The low levels of HeH₃⁴⁺ as an uneven chain

Nuclei 1–4, of charges 1, 1, 2, 1, are fixed on the z axis at 0, 1.8, 3 and 5.4. An electron in ℝ³, at distances r₁, …, r₄ from them, has H = −½Δ − 1/r₁ − 1/r₂ − 2/r₃ − 1/r₄ in atomic units. Which levels lie below −1.05125, and in what order?

Bounds are rounded outwards (lower ones down, upper ones up). Gaps come from the printed bounds.

The point group is C∞v, and no two sites are equivalent. Sectors with axial angular momentum 0, 1, 2 are σ, π, δ; π is 2-fold. The second level of σ is called 2σ. One s orbital on each of the 4 sites spans 4×σ, and the 12 p orbitals span 4×σ and 4×π.

The table gives the distances Rᵢⱼ and, from their unrounded values, the potential of the other charges Zⱼ and ⟨H⟩ (rounded up) in each nucleus's own 1s orbital.
site | to 1 | to 2 | to 3 | to 4 | Σ Zⱼ/Rᵢⱼ | 1s energy
1 | 0 | 1.8 | 3 | 5.4 | 1.41 | −1.85
2 | 1.8 | 0 | 1.2 | 3.6 | 2.50 | −2.62
3 | 3 | 1.2 | 0 | 2.4 | 1.58 | −3.55
4 | 5.4 | 3.6 | 2.4 | 0 | 1.30 | −1.77

By Birman–Schwinger, the levels below −(1.45)²/2 are as many as the eigenvalues above 1.45 of Σ ZᵢPᵢₙ/n, where Zᵢ is site i's charge and Pᵢₙ projects on its shell n of Sturmians (hydrogen orbitals with exponent 1.45) in the inner product of −½Δ + 1.05125. Past shell N, replacing 1/n by 0 can only lower that count, and by 1/(N+1) only raise it. The larger count is finite once 5/(N+1) < 1.45, from N = 3 on. Interval arithmetic gives these numbers of levels in each sector, and of states in all:
N | σ | π | others | states | time
2 | ≥2 | ≥0 | ≥0 | ≥2 | 9 ms
3 | 3–9 | 1–3 | 0–1 | 5–17 | 20 ms
4 | 5–6 | 1–2 | 0 | 7–10 | 30 ms
6 | 5 | 2 | 0 | 9 | 40 ms
Once angular momentum 3 has no level, the centrifugal term empties all higher ones. So exactly 9 states, not counting spin, lie below −1.05125.

Moving the exponent from 1.45 until a count changes encloses each level E.
level | N=4 (0.2 s) | N=8 (0.2 s) | N=20 (2.6 s) | functions | last gap/(−E)
1σ | [−3.86, −3.18] | [−3.661, −3.561] | [−3.6267, −3.6171] | 840 | 0.3%
2σ | [−2.44, −1.93] | [−2.293, −2.237] | [−2.2755, −2.2716] | 840 | 0.2%
3σ | [−1.98, −1.48] | [−1.831, −1.776] | [−1.8138, −1.8097] | 840 | 0.2%
4σ | [−1.79, −1.12] | [−1.54, −1.41] | [−1.5002, −1.4925] | 840 | 0.5%
5σ | [−1.48, −1.06] | [−1.325, −1.274] | [−1.3081, −1.3045] | 840 | 0.3%
1π | [−1.73, −1.48] | [−1.677, −1.663] | [−1.67418, −1.67386] | 760 | 0.02%
2π | [−1.24, −0.91] | [−1.177, −1.163] | [−1.17440, −1.17421] | 760 | 0.02%
Of 10 pairs of levels in different sectors, these columns order 5, 10 and 10. N = 20 proves 1σ < 2σ < 3σ < 1π < 4σ < 5σ < 2π.

The first excitation, to 2σ, costs between 1.34 and 1.36.

With all lengths times 0.5, N = 20 gives 1σ in [−5.0189, −5.0159], 2σ in [−2.9837, −2.9821], 3σ in [−2.2373, −2.2342], 1π in [−2.19439, −2.19428], 4σ in [−1.5537, −1.5523], 5σ in [−1.3373, −1.3360] and 2π in [−1.363722, −1.363640]. So on the way 5σ crosses 2π.